Ground-state bootstrap of a triangle of double wells with a tail

On the whole of ℝ⁴, with ħ = 1, H = 0.5p_x² + 0.125p_y² + 0.5p_z² + 0.5p_w² + V and
  V = −(x² + y² + z² + w²) + (x⁴ + y⁴ + z⁴ + w⁴) + (x²y² + x²z² + y²z² + z²w²).
Bound the ground energy E₀ on both sides.

Bounds, including derived ones, are rounded outwards (lower ones down, upper ones up). Widths and growth factors come from the printed numbers, and keep two significant digits.

Expanded, V = x⁴ + x²y² + x²z² + y⁴ + y²z² + z⁴ + z²w² + w⁴ − x² − y² − z² − w². The ground state is invariant under w → −w, z → −z, y → −y and x → −x. The partial derivatives of V are
  V_x = 4x³ + 2xy² + 2xz² − 2x
  V_y = 2x²y + 4y³ + 2yz² − 2y
  V_z = 2x²z + 2y²z + 4z³ + 2zw² − 2z
  V_w = 2z²w + 4w³ − 2w
Stationarity, ⟨[H, O]⟩ = 0, gives
  O = xp_x: ⟨p_x²⟩ = 4⟨x⁴⟩ + 2⟨x²y²⟩ + 2⟨x²z²⟩ − 2⟨x²⟩
  O = yp_y: ⟨p_y²⟩ = 8⟨x²y²⟩ + 16⟨y⁴⟩ + 8⟨y²z²⟩ − 8⟨y²⟩
  O = zp_z: ⟨p_z²⟩ = 2⟨x²z²⟩ + 2⟨y²z²⟩ + 4⟨z⁴⟩ + 2⟨z²w²⟩ − 2⟨z²⟩
  O = wp_w: ⟨p_w²⟩ = 2⟨z²w²⟩ + 4⟨w⁴⟩ − 2⟨w²⟩
So E₀ = ⟨ε⟩, with ε = 3x⁴ + 3x²y² + 3x²z² + 3y⁴ + 3y²z² + 3z⁴ + 3z²w² + 3w⁴ − 2x² − 2y² − 2z² − 2w².

Every state has ⟨O†O⟩ ≥ 0, and the ground state also has ⟨O†[H, O]⟩ ≥ 0, as O cannot lower its energy. For O = ∂_x + W, with a polynomial W, these are ⟨P⟩ ≥ 0 and ⟨N⟩ ≥ 0, where
  P = xV_x + W² − W_x, N = ½V_xx − 2WV_x + 0.5W_x² + 0.125W_y² + 0.5W_z² + 0.5W_w², and likewise in the other variables, with their own ⟨p²⟩ from above as the first term of P.

From below:
  O = ∂_x + 1.1x: P₁ = 4x⁴ + 2x²y² + 2x²z² − 0.79x² − 1.1
  O = ∂_y + 1.8y: P₂ = 8x²y² + 16y⁴ + 8y²z² − 4.76y² − 1.8
  O = ∂_z + 1.4z: P₃ = 2x²z² + 2y²z² + 4z⁴ + 2z²w² − 0.04z² − 1.4
  O = ∂_w + 0.9w: P₄ = 2z²w² + 4w⁴ − 1.19w² − 0.9
  ε − 0.5P₁ − 0.125P₂ − 0.5P₃ − 0.5P₄ = x⁴ + x²y² + x²z² + y⁴ + y²z² + z⁴ + z²w² + w⁴ − 1.605x² − 1.405y² − 1.98z² − 1.405w² + 1.925
This equals 0.6 + vᵀGv, where the positive pivots of G's Gaussian elimination show that it is a sum of squares:
  v = (w², z², y², x², 1), G = [1, 0.5, 0, 0, −0.7025; 0.5, 1, 0.5, 0.5, −0.99; 0, 0.5, 1, 0.5, −0.7025; 0, 0.5, 0.5, 1, −0.8025; −0.7025, −0.99, −0.7025, −0.8025, 1.325], pivots ≈ 1.0, 0.75, 0.67, 0.63, 0.021
Hence E₀ ≥ 0.6.

From above:
  O = ∂_x + 2.7x: N₅ = −21.6x⁴ − 10.8x²y² − 10.8x²z² + 16.8x² + y² + z² + 2.645
  O = ∂_y + 4.1y: N₆ = −16.4x²y² − 32.8y⁴ − 16.4y²z² + x² + 22.4y² + z² + 1.10125
  O = ∂_z + 2.5z: N₇ = −10x²z² − 10y²z² − 20z⁴ − 10z²w² + x² + y² + 16z² + w² + 2.125
  O = ∂_w + 2.8w: N₈ = −11.2z²w² − 22.4w⁴ + z² + 17.2w² + 2.92
  −ε − 0.16N₅ − 0.1N₆ − 0.18N₇ − 0.15N₈ = 0.456x⁴ + 0.368x²y² + 0.528x²z² + 0.28y⁴ + 0.44y²z² + 0.6z⁴ + 0.48z²w² + 0.36w⁴ − 0.968x² − 0.58y² − 1.29z² − 0.76w² − 1.353825
This equals −2.36 + vᵀGv:
  v = (w², z², y², x², 1), G = [0.36, 0.24, 0, 0, −0.38; 0.24, 0.6, 0.22, 0.264, −0.645; 0, 0.22, 0.28, 0.184, −0.29; 0, 0.264, 0.184, 0.456, −0.484; −0.38, −0.645, −0.29, −0.484, 1.006175], pivots ≈ 0.36, 0.44, 0.17, 0.28, 0.032
Hence E₀ ≤ 2.36.

Give weight 1 to x, y, z and w and weight 2 to each momentum. Both conditions, for all O up to a total weight, and stationarity, for products of two such O, form a semidefinite program in the moments. Its least and greatest ⟨H⟩ bound E₀, and its duals are checked exactly. The width between the bounds is relative to the zero-point energy, E₀ − min V ≈ 2.03.

constraints | free moments | lower | upper | width | seconds
⟨V⟩ with position moments only | 14 | −0.5834 | none | — | 0.1
weight 2, without ⟨O†[H, O]⟩ ≥ 0 | 14 | 0.62 | none | — | 0.2
weight 2 (19 operators) | 14 | 0.62 | 2.32 | 0.84 | 0.2
weight 3 (55 operators) | 40 | 1.433 | 1.62 | 0.092 | 0.6
weight 4 (140 operators) | 93 | 1.44721 | 1.4520 | 0.0024 | 3
weight 5 (316 operators) | 205 | 1.4473429 | 1.447359 | 7.9×10⁻⁶ | 27

Trial states give E₀ ≤ 1.458 (Hartree product) and E₀ ≤ 1.4473464 (15 oscillator states a variable). The bootstrap's upper bound passes the first at weight 4.

With constraints left out at weight 4, each bound's distance from the opposite end of the best interval, [1.4473429, 1.4473464], grows by the factor in brackets:

restriction | lower | upper
momenta appear in no product | 1.417 (×220) | 2.32 (×190)
no O above weight 2 mixes variables | 1.377 (×520) | 1.65 (×44)
⟨O†O⟩ only without momenta | 0.83 (×4500) | 1.71 (×56)
⟨O†O⟩ only to weight 3 | 1.434 (×98) | 1.514 (×14)
no O of weight 4 acts on w | 1.4416 (×42) | 1.520 (×16)

The same constraints bound other means. The further columns are uncertified.

mean of | certified at weight 4 | a loose optimum at weight 2, without ⟨O†[H, O]⟩ ≥ 0 | Hartree product state
x² | [0.3268, 0.3296] | 0.4674 | 0.33
y² | [0.2131, 0.2157] | 0.28 | 0.21
z² | [0.2975, 0.2998] | 0.35 | 0.30
w² | [0.3463, 0.3500] | 0.54 | 0.35
x²y² | [0.0654, 0.0670] | 0.13 | 0.069
z²w² | [0.0963, 0.0987] | 0.19 | 0.10
y²w² | [0.0737, 0.0764] | 0.15 | 0.074
x⁴ | [0.2830, 0.2849] | 0.2184 | 0.28
p_x² | [0.7955, 0.7978] | 0.53 | 0.80

The loose optimum has ⟨x⁴⟩/⟨x²⟩² = 1.00, as if |x| took a single value, while the true ratio is in [2.605, 2.668]. The covariance of x² and y² is in [−0.0057, −0.0026], so they are anticorrelated. O = y − 0.02x²y − 0.15y³ − 0.02yz² has zero mean, ⟨O[H, O]⟩ ≤ 0.1014 and ⟨O²⟩ ≥ 0.1748, so E₁ − E₀ ≤ 0.581 (diagonalization gives 0.572).